An electron in a layer with a magnetic field and a Robin wall: local-energy bounds

In effective atomic units, H = −½ d²/dz² + 0.125z² acts in the 1D continuum region 0 < z < 2, with ψ = 0 at z = 0 and ∂ψ/∂z = ½ψ at z = 2. A magnetic field B = 0.5 lies in the plane of the walls, and the momentum along them centres its parabola at z = 0. Bound E, the lowest level, from both sides.

Bounds, including intermediate ones, are rounded outwards (lower ones down, upper ones up); even an exact value may get a small safety margin. Gaps and shortfalls come from the printed numbers.

Since 0.125z² ≥ 0, and the lowest level without it is at least −0.000001, E ≥ −0.000001000.

Put z = 2x and write ψ = f(x). On 0 < x < 1,
  Hf = [−f″ + 4x² f]/8.
The boundary conditions are f(0) = 0 and f′(1) = f(1). If f > 0 inside, E lies between the extremes of the local energy e = Hf/f (Barta). For e to stay finite, f needs f″(0) = 0.

Degree 1 allows:
  f = x = x,
  f′ = 1,
  f″ = 0,
  8·Hf = 4x³,
  e = x²/2.
Expand both polynomials in x^j(1 − x)^(2 − j):
j | numerator | denominator | ratio
0 | 0 | 2 | 0.000
1 | 0 | 4 | 0.000
2 | 1 | 2 | 0.500
The denominators are positive, so f has no other zero and e is a weighted mean of the ratios. Rows 0 and 2 prove 0.000 ≤ E ≤ 0.500.

Degree 5 does better:
  f = x(6 − 2x² + x⁴) = 6x − 2x³ + x⁵,
  f′ = 6 − 6x² + 5x⁴,
  f″ = −12x + 20x³,
  8·Hf = 12x + 4x³ − 8x⁵ + 4x⁷,
  e = (3 + x² − 2x⁴ + x⁶)/(12 − 4x² + 2x⁴).
Expand both polynomials in x^j(1 − x)^(6 − j):
j | numerator | denominator | ratio
0 | 3 | 12 | 0.2500
1 | 18 | 72 | 0.2500
2 | 46 | 176 | 0.2614
3 | 64 | 224 | 0.2857
4 | 49 | 158 | 0.3101
5 | 18 | 60 | 0.3000
6 | 3 | 10 | 0.3000
Rows 0 and 4, rounded outwards, prove 0.2500 ≤ E ≤ 0.3102.

The next level is Δ ≈ 2.40 higher. Polynomials fitted to flatten e about a numerical solution's energy, checked exactly, give:
degree | lower | upper | gap/Δ | seconds
3 | 0.00 | 0.50 | 0.21 | 0.002
5 | 0.286 | 0.300 | 0.0058 | 0.008
7 | 0.2931 | 0.2943 | 5.0e-4 | 0.01
9 | 0.2936398 | 0.2936439 | 1.7e-6 | 0.01
12 | 0.2936418433 | 0.2936418504 | 3.0e-9 | 0.02

At E ≈ 0.29364 the eigenfunction's series begins x − 0.392x³ + 0.246x⁵, and f/6 begins x − 0.333x³ + 0.167x⁵. The printed f of degree 5 has ⟨z⟩ ≈ 1.464, against 1.460 for the eigenfunction (both uncertified). Its bounds are 0.025 Δ apart, while its mean energy is only 2.1e-5 Δ above E (from unrounded values). The comparison bound falls short of the best upper bound by 0.12 Δ (potential's minimum).

Local-energy bounds on the same level as the outer wall moves:
outer wall's z | lower | upper
1.4 | 0.3575 | 0.3576
1.8 | 0.2822 | 0.2823
2 | 0.2936 | 0.2937
2.6 | 0.4223 | 0.4224
Enlarging the cavity from 1.8 to 2 raises the level, which couldn't happen with ψ = 0 on that wall.